Boundary terms in a cluster bound for the ionic t–V model on the staggered dimer ladder at n = 1/2

Spinless fermions move on an infinite one-dimensional lattice with sites A, B, C and D in each cell. Each cell's bonds, with the far end's cell offset in brackets, are of three types:
  α (strong legs): A–B, D–C(1), with t = 1, V = 1.5
  β (weak legs): C–D, B–A(1), with t = 0.8, V = 1.2
  γ (rungs): A–C, B–D, with t = 1, V = 1.5
Each site has three bonds.

  H = Σ_bonds [−t T_ij + V q_i q_j] + Σ_sites ε q_i,

with T_ij = c†_i c_j + h.c. and q_i = n_i − ½. Here ε = 1 on A and D; ε = −1 on B and C. There are n = 1/2 fermions per site, or 2 per cell, and e is the ground-state energy per site.

Take the cluster A0 B0 C0 D0 A1 B1 C1, with sites numbered 1 to 7 in that order. Sites are named by position, so B1 is site B of cell 1. Which equalities between the means of equivalent operators raise its lower bound on e most, starting from equal weights?

Bounds are rounded outwards (lower ones down, upper ones up). Gaps and percentages come from the printed numbers.

Averaging a ground state over the lattice's symmetries keeps its energy and gives equivalent terms equal means. The equivalent sites are A ~ D and B ~ C. So if a cluster operator h has the same total coefficient, for each type of term, as one cell of H − μ Σ q_i, then 4e = ⟨h⟩, which is at least the lowest level λ of h over all sectors of particle number. Each bound has its own best μ, and a cluster's means refer to a mixture of the lowest states of h with the right density. The cluster has the bonds α 12 47 56, β 25 34, γ 13 24 57. Equal weights give
  h = −(2/3)(T_12 + T_13 + T_24 + T_47 + T_56 + T_57) − 0.8(T_25 + T_34) + (q_1 q_2 + q_1 q_3 + q_2 q_4 + q_4 q_7 + q_5 q_6 + q_5 q_7) + 1.2(q_2 q_5 + q_3 q_4) + (2/3)(q_1 + q_4 + q_5) − 0.5(q_2 + q_3 + q_6 + q_7) − μ[(2/3)(q_1 + q_4 + q_5) + 0.5(q_2 + q_3 + q_6 + q_7)],
and e ≥ −1.29773 at μ ≈ −1.99. The largest sector has 35 states. Some of the means that should agree are (uncertified)
  q_1 −0.426, q_4 −0.407, q_5 −0.387;
  q_2 0.416, q_3 0.410, q_6 0.370, q_7 0.429;
  T_12 0.330, T_47 0.333, T_56 0.391;
  q_1 q_2 −0.205, q_4 q_7 −0.203, q_5 q_6 −0.185;
  T_25 0.344, T_34 0.396;
  T_13 0.377, T_24 0.214, T_57 0.326;
  q_1 q_3 −0.211, q_2 q_4 −0.182, q_5 q_7 −0.194.

Upper bounds come from trial states. Uncorrelated sites, filled at random so as to minimize just the on-site terms, have energy −1.025. A Hartree–Fock state with about equal densities on equivalent sites gives e ≤ −1.26032. A matrix-product state of bond dimension 16 gives e ≤ −1.26088. A gap is the distance from a lower bound to −1.26088, relative to the energy −1.025 + 1.26088 = 0.23588 gained over the uncorrelated sites.

If operators F and G are equivalent in the lattice, a multiple of F − G may be added to h, and the best one forces ⟨F⟩ = ⟨G⟩. For the five types of operator whose means disagree most, among simple ones on up to three orbitals, imposing just the most violated relation gives
  T_13 − T_24, with mean 0.163: e ≥ −1.29440;
  T_67 − T_23, with mean 0.087: e ≥ −1.29564;
  q_7 T_13 − q_6 T_24, with mean 0.080: e ≥ −1.29418;
  q_5 T_24 − q_4 T_13, with mean 0.077: e ≥ −1.29432;
  q_2 T_13 − q_7 T_24, with mean 0.063: e ≥ −1.29554.
Each step below makes such trials and keeps the best, reoptimizing all coefficients. An arrow is a translation, and ~ another symmetry.
step | F | G | their sites | ⟨F⟩, ⟨G⟩ before | both after | lower bound | its rise as a share of the starting gap
1 | q_7 T_13 | q_6 T_24 | C1 A0 C0 ~ B1 B0 D0 | 0.159, 0.079 | 0.113 | −1.29418 | 10%
2 | q_4 T_27 | q_5 T_67 | D0 B0 C1 ~ A1 B1 C1 | 0.001, −0.057 | −0.013 | −1.29107 | 8.4%
3 | q_7 T_34 | q_6 T_25 | C1 C0 D0 ~ B1 B0 A1 | 0.179, 0.122 | 0.149 | −1.28928 | 4.9%
4 | q_2 q_4 | q_1 q_3 | B0 D0 ~ A0 C0 | −0.183, −0.216 | −0.189 | −1.28208 | 20%
5 | q_6 | q_3 | B1 ~ C0 | 0.445, 0.380 | 0.406 | −1.27910 | 8.1%
6 | q_7 T_56 | q_2 T_47 | C1 A1 B1 ~ B0 D0 C1 | 0.194, 0.128 | 0.151 | −1.27598 | 8.5%
7 | T_46 | T_17 | D0 B1 ~ A0 C1 | −0.035, −0.220 | −0.090 | −1.27075 | 14%
8 | T_14 | T_45 | A0 D0 ~ D0 A1 | 0.104, 0.079 | 0.090 | −1.26959 | 3.1%
9 | q_4 | q_1 | D0 ~ A0 | −0.403, −0.434 | −0.420 | −1.26709 | 6.8%
10 | q_3 T_12 | q_7 T_56 | C0 A0 B0 → C1 A1 B1 | 0.184, 0.148 | 0.159 | −1.26591 | 3.2%
11 | T_13 | T_24 | A0 C0 ~ B0 D0 | 0.314, 0.278 | 0.296 | −1.26487 | 2.8%
12 | q_7 T_25 | q_2 T_34 | C1 B0 A1 ~ B0 C0 D0 | 0.131, 0.109 | 0.119 | −1.26432 | 1.5%
13 | q_5 T_47 | q_4 T_12 | A1 D0 C1 ~ D0 A0 B0 | −0.152, −0.162 | −0.157 | −1.26395 | 1.0%
14 | q_4 T_23 | q_5 T_27 | D0 B0 C0 ~ A1 B0 C1 | 0.006, −0.001 | 0.002 | −1.26364 | 0.8%
15 | q_4 q_6 | q_1 q_7 | D0 B1 ~ A0 C1 | −0.178, −0.185 | −0.179 | −1.26341 | 0.6%

At step 4 the largest mismatch, 0.059 between T_46 and T_17, would have gained 0.00046, against 0.00720 for the one kept. Steps 1, 2, 3, 6, 7, 8, 10, 12, 13, 14 and 15 bring in operators that h did not contain. Rounded to three decimals, the final certificate, at μ = −1.807, adds to h
  0.092(q_7 T_13 − q_6 T_24) + 0.654(q_4 T_27 − q_5 T_67) + 0.04(q_7 T_34 − q_6 T_25) + 1.596(q_2 q_4 − q_1 q_3) + 0.219(q_6 − q_3) + 0.431(q_7 T_56 − q_2 T_47) + 0.247(T_46 − T_17) + 0.48(T_14 − T_45) + 1.914(q_4 − q_1) + 0.275(q_3 T_12 − q_7 T_56) + 0.324(T_13 − T_24) + 0.206(q_7 T_25 − q_2 T_34) + 0.268(q_5 T_47 − q_4 T_12) + 0.393(q_4 T_23 − q_5 T_27) + 0.286(q_4 q_6 − q_1 q_7).
With 0, 1, 2, … fermions the lowest levels are about −1.51, −4.38, −5.026, −5.054, −5.054, −5.054, −1.22, 5.71. The proved minimum gives e ≥ −5.05435/4 ≥ −1.26359. A separate certificate, not shown, has less rounded coefficients, and its own minimum over all particle numbers gives −1.26341.

Optimizing the weights of H's terms imposes 15 relations and gives −1.27183. Whole families add to that:
family | more relations | lower bound | share of that gap closed
+ q_k T_ij | 30 | −1.26297 | 81%
+ T_ij | 5 | −1.26326 | 78%
+ q_k q_i q_j | 10 | −1.26808 | 34%
+ q_i q_j | 5 | −1.26849 | 31%
+ the families on up to two orbitals together | 10 | −1.26313 | 79%
+ the families on up to three orbitals together | 50 | −1.26276 | 83%
The single families' largest mismatches at the optimized weights are q_2 T_46 −0.013 against q_3 T_17 −0.100; T_46 −0.043 against T_17 −0.250; q_2 q_4 q_6 −0.082 against q_1 q_3 q_7 −0.089; q_4 q_6 −0.171 against q_1 q_7 −0.188.
The last row took 0.6 s from a warm start, and the 15 chosen relations reach 98% of its gain over their starting point.

Result: −1.26276 ≤ e ≤ −1.26088, a gap of 0.80%. The lower bound comes from adding the families on up to three orbitals together, by a separate certificate that is not shown.